Choosing N-representability conditions beyond P, Q and G: 10 electrons in 9 orbitals of CuClF₃⁻ with its Cu–F5 bond stretched to 2.30 Å

CuClF₃⁻, tetrahedral at the metal, with its Cu–F5 bond stretched from 1.80 to 2.30 Å. We keep 10 electrons in 9 localized ROHF/def2-SVP orbitals of the triplet, and freeze the other 64. Filled in the mean field: 1 = d(Cu), 2 = p(F5), 3 = p′(F5), 4 = pz(F5). Half filled: 5 = p(Cl), 6 = d′(Cu). Empty: 7 = outer hybrid(Cu), 8 = outer σ(Cu–F5), 9 = outer pz(F5). Outer orbitals lie beyond the valence shells.

H = Σ h_pq E_pq + ½ Σ (pq|rs)(E_pq E_rs − δ_qr E_ps), where E_pq = a_p†a_q + b_p†b_q, and a and b annihilate up and down electrons. Our bounds are for this finite model, defined by these rounded integrals, with h_pq = h_qp, (pq|rs) = (qp|rs) = (rs|pq) and all others zero. Repulsion integrals under 15 were replaced by their mean field. All energies are in millihartree.
h11 = −4175, h22 = −4834, h33 = −4900, h44 = −4902, h55 = −2155, h66 = −4119, h77 = −2199, h88 = −3028, h99 = −3003, h12 = −5, h13 = −11, h15 = 177, h17 = 437, h18 = −78, h25 = −181, h27 = −239, h28 = −804, h35 = 3, h37 = 175, h38 = −446, h46 = 39, h49 = 1055, h57 = −145, h58 = −109, h69 = 57, h78 = −63
(11|11) = 1037, (11|22) = 248, (11|33) = 231, (11|44) = 228, (11|55) = 259, (11|66) = 956, (11|77) = 577, (11|88) = 300, (11|99) = 233, (22|22) = 790, (22|33) = 741, (22|44) = 744, (22|55) = 157, (22|66) = 246, (22|77) = 258, (22|88) = 570, (22|99) = 643, (33|33) = 855, (33|44) = 774, (33|55) = 149, (33|66) = 228, (33|77) = 244, (33|88) = 559, (33|99) = 666, (44|44) = 861, (44|55) = 149, (44|66) = 226, (44|77) = 240, (44|88) = 550, (44|99) = 728, (55|55) = 530, (55|66) = 246, (55|77) = 279, (55|88) = 168, (55|99) = 150, (66|66) = 1059, (66|77) = 544, (66|88) = 294, (66|99) = 232, (77|77) = 453, (77|88) = 283, (77|99) = 240, (88|88) = 480, (88|99) = 499, (99|99) = 656
(15|15) = 19, (16|16) = 45, (17|17) = 106, (23|23) = 40, (24|24) = 40, (28|28) = 121, (29|29) = 20, (34|34) = 42, (38|38) = 43, (39|39) = 19, (48|48) = 16, (49|49) = 182, (57|57) = 16, (78|78) = 16, (89|89) = 22
(11|15) = −107, (11|17) = −228, (11|18) = 40, (11|28) = −30, (11|46) = 17, (11|57) = 62, (11|69) = −28, (11|78) = −40, (22|25) = 43, (22|27) = 48, (22|28) = 183, (22|37) = −32, (22|38) = 82, (22|46) = −17, (22|49) = −196, (22|58) = 18, (22|78) = 15, (33|25) = 40, (33|27) = 48, (33|28) = 176, (33|37) = −40, (33|38) = 102, (33|46) = −19, (33|49) = −212, (33|58) = 17, (44|25) = 40, (44|27) = 47, (44|28) = 178, (44|37) = −36, (44|38) = 91, (44|46) = −22, (44|49) = −239, (44|58) = 17, (55|15) = 32, (55|25) = −23, (55|57) = −27, (66|15) = −98, (66|17) = −209, (66|18) = 38, (66|28) = −28, (66|46) = 19, (66|57) = 57, (66|69) = −33, (66|78) = −31, (77|15) = −37, (77|17) = −57, (77|28) = −17, (77|57) = 33, (88|15) = −17, (88|25) = 27, (88|27) = 30, (88|28) = 109, (88|37) = −15, (88|38) = 56, (88|49) = −133, (99|25) = 33, (99|27) = 37, (99|28) = 142, (99|37) = −28, (99|38) = 73, (99|46) = −17, (99|49) = −189
(15|17) = 35, (17|18) = −19, (24|89) = −22, (27|28) = 23, (27|49) = −24, (28|37) = −19, (28|38) = 54, (28|49) = −113, (37|49) = 22, (38|49) = −58

How cheaply can we bound the energy E of the lowest triplet to within 1.5? The variational 2-RDM (two-electron reduced density matrix) lower bound, or bootstrap, is a semidefinite program. Its unknowns are the one- and two-body moments (expectation values), and it minimizes ⟨H⟩ under conditions that the true state meets. The moments that it finds, the minimizer, need not be those of any state. They can be taken real, and averaged over spin rotations and the changes of orbitals' signs that leave H unchanged. For an open shell, averaging over rotations makes the program smaller but the bound weaker. We start with the sum rules ⟨N⟩ = 10, ⟨E_pq N⟩ = 10⟨E_pq⟩ and ⟨S²⟩ = 2, and with ⟨O†O⟩ ≥ 0 for every O that removes two electrons (the P condition), adds two (Q) or moves one (G). At each step we try further conditions, going on to larger ones, up to a limit, if none gains much. We shortlist them by their results, and from that list keep the cheapest that meets the target, or else the cheapest that gains at least three quarters as much as the best.

For orbital 1, say, α1 = a1†a1, β1 = b1†b1, α1′ = 1 − α1, n1 = E11, m1 = 2 − n1, q1 = n1 − 1, S1 is its spin, and z1, s1 and d1 project on zero, single and double occupation. A configuration lists the number of electrons in each orbital. The upper bound comes from a truncated configuration-interaction (CI) trial state, here CISD (up to two electrons moved from 222211000), at −23857.73. Its main configurations, with their weights rounded down, are 222211000 98.3%, 212111011 0.50%, 222011002 0.30%, 202211020 0.23%, 022211200 0.14%, 221111011 0.12%. We build several such states with the help of full CI, which is affordable here, and pick one with a small error. Full CI also guides the search, by showing how much is left to gain. Numbers are computed in floating point unless they are called proved. Proved bounds are rounded outwards. Unproved energies and gains can be off by 1 in their last digit, as we round them so that they add up. Working uses the printed numbers, an expectation value given without working uses the unrounded moments, and a 0 may be a small number rounded.

Step 1. P, Q and G give −23870.45, which leaves a gap of 12.72. We show a few of the moments, rounded, in units of 10⁻⁴. We mostly pick ones that differ a lot from the trial state's, or that a test below depends on.
moment | meaning | trial state | minimizer
d9 | outer pz(F5) doubly occupied | 31 | 74
q5 | excess electrons in p(Cl) | 16 | 865
s5 | p(Cl) singly occupied | 9984 | 9123
m3n9 | holes in p′(F5) times electrons in outer pz(F5) | 15 | 266
m4n9 | holes in pz(F5) times electrons in outer pz(F5) | 188 | 266
S4·S9 | spin correlation of pz(F5) and outer pz(F5) | −51 | −67
E71² | a pair from d(Cu) to outer hybrid(Cu) | −758 | −1149
Against the trial state, the minimizer changes the terms of H that move no electrons by +25.3. Among the others, it saves most on moving a pair from d(Cu) to outer hybrid(Cu) (−4.1), then a pair from pz(F5) to outer pz(F5) (−3.7), then an electron from d(Cu) to outer hybrid(Cu) (−3.4).

Erdahl's T1 condition is ⟨O†O + OO†⟩ ≥ 0 for any sum O of products of three annihilators. The three-body terms cancel. T2 is like T1, but for products of a creator followed by two annihilators. The negative eigenvalues of the whole T1 matrix, over spin orbitals, add up to −4760 in those units, with most weight on products of the orbitals 349 (8%), 238 (8%), 239 (6%) and 348 (4%). Those of T2 add up to −10450, led by 9†69 (3%), 8†49 (3%), 9†28 (2%) and 9†49 (2%).

To find the numbered tests, we scan thousands of simple inequalities at the minimizer, and pick a few that it breaks, favouring short ones with a large estimated gain. For contrast, we sometimes add one that it meets.

(1) An odd number of electrons in p′(F5), pz(F5) and outer pz(F5) leaves a net spin. With Y = m3 + m4 − n9 − 1 and T = S3 − S4 − S9, Y + 2Tz is odd, so its square is at least 1, and averaging over rotations gives 3Y² + 4T² ≥ 3.
⟨Y²⟩ = ⟨1 − m3 − m4 + 3 n9 + 2 z3 + 2 z4 + 2 d9 + 2 m3m4 − 2 m3n9 − 2 m4n9⟩ = 10000 − 555 − 400 + 3(178) + 2(24) + 2(47) + 2(74) + 2(27) − 2(266) − 2(266) = 8859
⟨T²⟩ = ⟨¾ s3 + ¾ s4 + ¾ s9 − 2 S3·S4 − 2 S3·S9 + 2 S4·S9⟩ = ¾(507) + ¾(306) + ¾(29) − 2(1) − 2(2) + 2(−67) = 491.5
⟨3Y² + 4T² − 3⟩ = 3(8859) + 4(491.5) − 30000 = −1457, which is impossible. The trial state gives 9.7.

(2) The spin of pz(F5) can couple to outer pz(F5) only while that holds one electron, and S4·S9 is −¾ in a singlet and ¼ in a triplet. So S4·S9 ≥ −¾ s9.
⟨¾ s9 + S4·S9⟩ = ¾(29) + (−67) ≈ −45, which is impossible. The trial state gives 0.

Braces limit O to some orbitals. Three sets in braces give the orbitals for each of O's three factors. Doublet or quartet limits O to that spin. We can ask that a few orbitals have a positive reduced density matrix, with only the electron numbers and spins that the other orbitals can complete. Its higher moments are new unknowns, shared with any other condition on those orbitals. Occupation probabilities are only the diagonal of a density matrix: each pattern of up and down electrons on the orbitals gets a nonnegative probability.
A condition's cost is its number of Lagrange multipliers: one for an equation or inequality, and r(r + 1)/2 for each spin block with r rows, which makes 10044 for P, Q and G. Its least eigenvalue is that of its matrix at the current minimizer, in the moments' units, with a row for each distinct product of operators. Its gain is the rise in the bound when we add it and solve again. A density matrix has a row for each allowed state. Higher moments are chosen to make the least eigenvalue as large as possible, even where kept conditions share them.
To search for good orbitals for a type of condition, we estimate the gains of many choices, solve with up to three of the most promising, and list the best. Other candidates may just take the orbitals of a numbered test. In all we solve with 15 conditions, and list 10.
condition | cost | least eigenvalue | gain
(1) alone | 1 | – | 1.83
density matrix of {4,9} | 15 | −7.7 | 0.85
occupation probabilities of {4,8,9} | 36 | −2.2 | 1.65
quartet T2 on {4,8,9} | 45 | −37 | 1.64
(2) for every choice of orbitals | 72 | – | 1.14
density matrix of {3,4,9} | 105 | −4.2 | 3.09
density matrix of {4,8,9} | 105 | −2.4 | 2.10
density matrices of {4,6,9}, {4,7,9} and {4,8,9} | 315 | −4.3 | 2.59
T2 on {8,9}†{8,9}{2,3,4} | 378 | −42 | 2.82
doublet T1 on {2,3,4}{2,3,8}{2,3,9} | 406 | −74 | 4.25
We keep doublet T1 on {2,3,4}{2,3,8}{2,3,9}, and the gap falls to 8.47.

Step 2.
moment | meaning | trial state | minimizer
q5 | excess electrons in p(Cl) | 16 | 372
s5 | p(Cl) singly occupied | 9984 | 9623
m1q6 | holes in d(Cu) times excess electrons in d′(Cu) | 0 | 114
m3n8 | holes in p′(F5) times electrons in outer σ(Cu–F5) | 40 | 134
E71² | a pair from d(Cu) to outer hybrid(Cu) | −758 | −1069

The negative eigenvalues of T1 add up to −2564, led by 157 (6%), 238 (6%), 349 (5%) and 137 (5%). Those of T2 add up to −6636, led by 7†57 (2%), 7†27 (2%), 8†37 (2%) and 7†17 (2%).

(3) X = q5 + q6 + n7 − m1, the electrons in d(Cu), p(Cl), d′(Cu) and outer hybrid(Cu) less 4, takes integer values, so X² ≥ X.
⟨X⟩ = ⟨q5 + q6 + n7 − m1⟩ = 372 + 126 + 87 − 141 = 444
⟨X²⟩ = ⟨2 + m1 + n7 + 2 z1 − s5 − s6 + 2 d7 − 2 m1q5 − 2 m1q6 − 2 m1n7 + 2 q5q6 + 2 q5n7 + 2 q6n7⟩ = 20000 + 141 + 87 + 2(50) − 9623 − 9873 + 2(35) − 2(46) − 2(114) − 2(158) + 2(−75) + 2(−25) + 2(73) = 212
⟨½X(X − 1)⟩ = ½(212) − ½(444) = −116, which is impossible. The trial state gives 0.7.

(4) An odd number of electrons in p(F5), p′(F5) and outer σ(Cu–F5) leaves a net spin. With Y = m2 + m3 − n8 − 1 and T = S2 + S3 + S8, Y + 2Tz is odd, so 3Y² + 4T² ≥ 3.
⟨Y²⟩ = ⟨1 − m2 − m3 + 3 n8 + 2 z2 + 2 z3 + 2 d8 + 2 m2m3 − 2 m2n8 − 2 m3n8⟩ = 10000 − 261 − 260 + 3(177) + 2(56) + 2(16) + 2(53) + 2(35) − 2(253) − 2(134) = 9556
⟨T²⟩ = ⟨¾ s2 + ¾ s3 + ¾ s8 + 2 S2·S3 + 2 S2·S8 + 2 S3·S8⟩ = ¾(149) + ¾(228) + ¾(70) + 2(−19) + 2(−48) + 2(−27) ≈ 147
⟨3Y² + 4T² − 3⟩ = 3(9556) + 4(147) − 30000 = −744, which is impossible. The trial state gives 17.4.

We solve with 12 conditions, and list 8.
condition | cost | least eigenvalue | gain
(3) alone | 1 | – | 1.35
quartet T2 on {1,5,7} | 45 | −21 | 0.25
(4) for every choice of orbitals | 84 | – | 2.08
density matrix of {1,5,7} | 105 | −1.7 | 0.72
density matrix of {2,3,8} | 105 | −1.9 | 1.06
density matrix of {3,4,9} | 105 | −1.6 | 1.28
T2 on {7}†{7,8}{1,2,3,5} | 172 | −21 | 0.47
doublet T1 on {2,7}{1,2,5}{2,3,5,8} | 630 | −33 | 0.75
We keep (4) for every choice of orbitals, and the gap falls to 6.39.

Step 3. The unit is now 10⁻⁵.
moment | meaning | trial state | minimizer
d7 | outer hybrid(Cu) doubly occupied | 146 | 298
q5 | excess electrons in p(Cl) | 157 | 1897
s5 | p(Cl) singly occupied | 99840 | 98038
S5·S7 | spin correlation of p(Cl) and outer hybrid(Cu) | 2 | −334
E71² | a pair from d(Cu) to outer hybrid(Cu) | −7578 | −9873

The negative eigenvalues of T1 add up to −18560, led by 459 (6%), 128 (5%), 137 (4%) and 257 (4%). Those of T2 add up to −57582, led by 9†17 (2%), 7†57 (2%), 7†89 (2%) and 8†47 (2%).

(5) W = 2 S5·S7 + S2·S7 vanishes unless outer hybrid(Cu) has an unpaired electron. If only orbital 5 has one too, W ≥ −3/2, and if only 2 has, W ≥ −¾. If both have, W is ¾ in the quartet and −¾ ± ½√3 in the doublets. So, rounding down, W ≥ −(13/8) s7.
⟨(13/8) s7 + 2 S5·S7 + S2·S7⟩ = (13/8)(133) + 2(−334) + (−78) ≈ −530, which is impossible. The trial state gives 196.

(6) Let T = S4 + S7 + S9, the spin of pz(F5), outer hybrid(Cu) and outer pz(F5), and X = s4 − s7 − s9. If just 4 is singly occupied, X = 1 and a spin is left over, so T² ≥ ¾. Otherwise X ≤ 0. So T² ≥ ¾X.
⟨T² − ¾X⟩ = ⟨(3/2) s7 + (3/2) s9 + 2 S4·S7 + 2 S4·S9 + 2 S7·S9⟩ = (3/2)(133) + (3/2)(673) + 2(12) + 2(−575) + 2(−1) = 81, so it holds. The trial state gives 205.

(7) While outer hybrid(Cu) holds one electron, the other orbitals have spin ½ or 3/2, to make 1 in all. Then S7·S = ½(S² + S7² − (S − S7)²) is 1 or −½. So S7·S ≥ −½ s7.
⟨S7·S⟩ = ⟨¾ s7 + S1·S7 + S2·S7 + S3·S7 + S4·S7 + S5·S7 + S6·S7 + S7·S8 + S7·S9⟩ = ¾(133) + (−15) + (−78) + (−45) + 12 + (−334) + 4 + (−35) + (−1) ≈ −392
⟨½ s7 + S7·S⟩ = ½(133) + (−392) = −325.5, which is impossible. The trial state gives 107.

T2′ extends T2 by letting each of its two squares add its own single annihilators, on any of the same orbitals, to O.
We solve with 22 conditions, and list 12. From a long list like this one we also drop some at random, but never the best of all.
condition | cost | least eigenvalue | gain
(7) for every choice of orbitals | 9 | – | 0.08
occupation probabilities of {3,5,7} | 36 | −9.7 | 0.07
quartet T2 on {3,5,7} | 45 | −178 | 0.09
(6) for every choice of orbitals | 252 | – | 0.00
density matrices of {1,5,7}, {2,5,7} and {3,5,7} | 315 | −14 | 0.28
(5) for every choice of orbitals | 504 | – | 0.13
T2 on {6,7}†{7,8}{2,3,5,8} | 570 | −441 | 0.26
doublet T1 on {5,7}{1,3,5}{1,2,4,5} | 630 | −220 | 0.33
T1 on {1,2,3,5,7} | 875 | −225 | 0.49
density matrix of {1,5,6,7} | 944 | −4.9 | 1.36
T2′ on {3,6,7}†{7,8}{2,3,5} | 1347 | −440 | 0.25
doublet T1 on {1,2,5}{1,5,7}{1,3,4,5,9} | 1596 | −230 | 0.37
We keep the density matrix of {1,5,6,7}, and the gap falls to 5.03.

Step 4. The unit is now 10⁻⁴.
moment | meaning | trial state | minimizer
d9 | outer pz(F5) doubly occupied | 31 | 40
q5 | excess electrons in p(Cl) | 16 | 147
s5 | p(Cl) singly occupied | 9984 | 9845
S4·S9 | spin correlation of pz(F5) and outer pz(F5) | −51 | −57
E94² | a pair from pz(F5) to outer pz(F5) | −1087 | −1163
Against the trial state, the minimizer changes the terms of H that move no electrons by +11.6. Among the others, it saves most on moving a pair from pz(F5) to outer pz(F5) (−1.4), then an electron from p(F5) to outer σ(Cu–F5) (−1.3), then a pair from p(F5) to outer σ(Cu–F5) (−1.2).

The negative eigenvalues of T1 add up to −1282, led by 459 (6%), 268 (5%), 258 (5%) and 147 (4%). Those of T2 add up to −4384, led by 7†89 (2%), 8†28 (2%), 8†27 (2%) and 9†17 (2%).

(8) This tests the spins and occupations of d(Cu), pz(F5) and outer pz(F5) with the T2 operators u = b9†a4a9 and v = b1†a1a4, writing (u,v) for ⟨u†v + vu†⟩.
(u,u) = ⟨α4α9β9′ + α4′α9′β9⟩ = ⟨½ n9 − d9 + ⅔ S4·S9⟩ = ½(146) − 40 + ⅔(−57) = −5, which is already impossible
(v,v) = ⟨α1β1′α4 + α1′β1α4′⟩ = ⟨½ m1 − z1 + ⅔ S1·S4⟩ = ½(91) − 29 + ⅔(8) ≈ 21.8
(u,v) = ⟨a1†b9†b1a9⟩ = ⟨−⅔ S1·S9⟩ = −⅔(3) = −2
For O = 16u + v, (O,O) = 256(−5) + 21.8 + 32(−2) ≈ −1322, which is impossible. The trial state gives 6.4.

We solve with 28 conditions, and list 12.
condition | cost | least eigenvalue | gain
density matrix of {1,4,9} | 105 | −0.54 | 0.19
density matrix of {4,8,9} | 105 | −0.32 | 0.30
density matrices of {1,4,9}, {4,5,9} and {4,8,9} | 315 | −2.4 | 0.34
T2 on {7,9}†{8,9}{2,3,4} | 378 | −6.4 | 0.40
T2 on {1,4,9} | 423 | −5.3 | 0.19
T1 on {1,2,3,5,7} | 875 | −12 | 0.14
density matrix of {2,3,7,8} | 944 | −0.33 | 0.71
doublet T1 on {2,3,4}{4,5,6}{5,6,8,9} | 1596 | −34 | 0.52
density matrices of {2,3,7,8} and {4,5,7,9} | 1888 | −0.62 | 1.09
T2 on {4,6,9}†{5,8,9}{2,3,4,5} | 2976 | −39 | 0.40
T1 on {2,3,4,5,6,8,9} | 6958 | −35 | 0.93
T1 on {1,2,3,4,5,6,8,9} | 15792 | −40 | 1.21
We keep the density matrices of {2,3,7,8} and {4,5,7,9}, and the gap falls to 3.94.

Step 5.
moment | meaning | trial state | minimizer
q5 | excess electrons in p(Cl) | 16 | 95
s5 | p(Cl) singly occupied | 9984 | 9896
S2·S6 | spin correlation of p(F5) and d′(Cu) | 0 | 26
S6·S8 | spin correlation of d′(Cu) and outer σ(Cu–F5) | 0 | 32
E82E94 | electrons from p(F5) to outer σ(Cu–F5) and from pz(F5) to outer pz(F5) | 1403 | 1488

The negative eigenvalues of T1 add up to −1022, led by 268 (7%), 258 (5%), 147 (4%) and 249 (4%). Those of T2 add up to −3712, led by 6†28 (2%), 6†49 (1%), 8†28 (1%) and 8†49 (1%).

(9) While d′(Cu) holds one electron, the other orbitals have spin ½ or 3/2, to make 1 in all. Then S6·S = ½(S² + S6² − (S − S6)²) is 1 or −½. So S6·S ≤ s6.
⟨S6·S⟩ = ⟨¾ s6 + S1·S6 + S2·S6 + S3·S6 + S4·S6 + S5·S6 + S6·S7 + S6·S8 + S6·S9⟩ = ¾(9956) + 1 + 26 + 18 + 9 + 2463 + 2 + 32 + (−23) = 9995
⟨s6 − S6·S⟩ = 9956 − 9995 = −39, which is impossible. The trial state gives 0.

(10) This tests the spins and occupations of p(F5), d′(Cu) and outer σ(Cu–F5) with the T2 operators u = b8†b6a8, v = b2†a2b6, w = α8a6 and x = β8a6.
(u,u) = ⟨β6α8β8′ + β6′α8′β8⟩ = ⟨½ n8 − d8 − ⅔ S6·S8⟩ = ½(162) − 41 − ⅔(32) ≈ 18.7
(v,v) = ⟨α2β2′β6 + α2′β2β6′⟩ = ⟨½ m2 − z2 − ⅔ S2·S6⟩ = ½(157) − 36 − ⅔(26) ≈ 25.2
(w,w) = ⟨α6α8 + α6′α8⟩ = ⟨½ n8⟩ = ½(162) = 81
(x,x) = ⟨α6β8 + α6′β8⟩ = ⟨½ n8⟩ = ½(162) = 81
(u,v) = ⟨a2†b8†b2a8⟩ = ⟨−⅔ S2·S8⟩ = −⅔(−45) = 30
(u,w) = ⟨−a6†b8†b6a8⟩ = ⟨⅔ S6·S8⟩ = ⅔(32) ≈ 21.3
(u,x) = ⟨a6†b8†b6a8⟩ = ⟨−⅔ S6·S8⟩ = −⅔(32) ≈ −21.3
(v,w) = 0
(v,x) = 0
(w,x) = ⟨α8β8⟩ = ⟨d8⟩ = 41
For O = 3u − 2v − w + x, (O,O) = 9(18.7) + 4(25.2) + 81 + 81 − 12(30) − 6(21.3) + 6(−21.3) + 4(0) − 4(0) − 2(41) = −266.5, which is impossible. The trial state gives 191. Mixing in 266.5/457.5 ≈ 58% of the trial state would repair it, so alone it can close at most that much of the gap.

condition | cost | least eigenvalue | gain
(10) alone | 1 | – | 0.04
(9) alone | 1 | – | 0.07
(9) for every choice of orbitals | 9 | – | 0.09
density matrices of {2,5,6}, {2,6,8}, {4,6,9} and {4,8,9} | 420 | −2.9 | 0.36
(10) for every choice of orbitals | 504 | – | 0.04
T1 on {1,2,3,4,5,6,8,9} | 15792 | −44 | 0.88
quartet T2 on {3,5,7,8,9}†{1,3,4,5,6,7,8,9}{2,3,4,5,6,7,8,9} | 16290 | −9.8 | 0.41
doublet T1 on {1,2,3,4}{1,3,4,5,6,7,8,9}{2,3,4,5,6,7,8,9} | 20100 | −45 | 0.99
T2 on {1,2,3,4,6,8,9}†{2,4,5,6}{5,6,8,9} | 23492 | −36 | 0.49
all of T1 | 32490 | −45 | 1.14
We keep T1 on {1,2,3,4,5,6,8,9}, and the gap falls to 3.06.

Step 6.
moment | meaning | trial state | minimizer
q5 | excess electrons in p(Cl) | 16 | 71
s5 | p(Cl) singly occupied | 9984 | 9927
s6 | d′(Cu) singly occupied | 9999 | 9964
E94² | a pair from pz(F5) to outer pz(F5) | −1087 | −1143
E82E94 | electrons from p(F5) to outer σ(Cu–F5) and from pz(F5) to outer pz(F5) | 1403 | 1457

The negative eigenvalues of T1 add up to −174, led by 147 (10%), 127 (8%), 137 (6%) and 167 (6%). Those of T2 add up to −1118, led by 7†17 (3%), 8†28 (2%), 9†17 (2%) and 8†17 (2%).

We solve with 6 conditions, and list 5.
condition | cost | least eigenvalue | gain
occupation probabilities of {4,6,9} | 36 | −0.02 | 0.00
doublet T1 | 28920 | −7.4 | 0.25
all of T1 | 32490 | −7.4 | 0.26
quartet T2 | 52650 | −6.4 | 0.35
T2 on {1,2,3,5,6,7,8}†{1,2,7}{1,2,3,4,5,6,7,8,9} | 60648 | −17 | 0.61
We keep T2 on {1,2,3,5,6,7,8}†{1,2,7}{1,2,3,4,5,6,7,8,9}, and the gap falls to 2.45.

In one more step we solve with 5 conditions, but the one that we would keep narrows the gap by only 4%. We stop without it.

These six additions cost 79762, and fall short of the target. Leaving out each addition in turn would lose 0.00, 0.00, 0.62, 0.27, 0.60 and 0.61. For comparison, P, Q and G would leave 4.45 with all of T1 at a cost of 32490, or 1.12 with all of T2′ at a cost of 332028.

For the member of the multiplet with Sz = S, which S₊ annihilates, instead of the average over rotations, P, Q and G alone would cost 29151 and leave an energy gap of 4.39.

For the conditions that we kept, the Lagrange multipliers write H as a constant plus terms with nonnegative expectation values (a sum-of-squares certificate, too long to print). Rounding them and the trial state, checking in exact arithmetic and rounding the result outwards proves −23860.19 ≤ E ≤ −23857.73.
Evaluating the certificate in the trial state shows where the remaining gap is, rounded so as to add up: 0.18 in P, 0.12 in Q, 1.24 in G, 0.09 in the density matrix of {1,5,6,7}, 0.09 in the density matrices of {2,3,7,8} and {4,5,7,9}, 0.23 in T1 on {1,2,3,4,5,6,8,9} and 0.50 in T2 on {1,2,3,5,6,7,8}†{1,2,7}{1,2,3,4,5,6,7,8,9}. The other conditions have under 0.01 each. Full CI gives −23858.51, so 0.78 of the gap is the trial state's own error.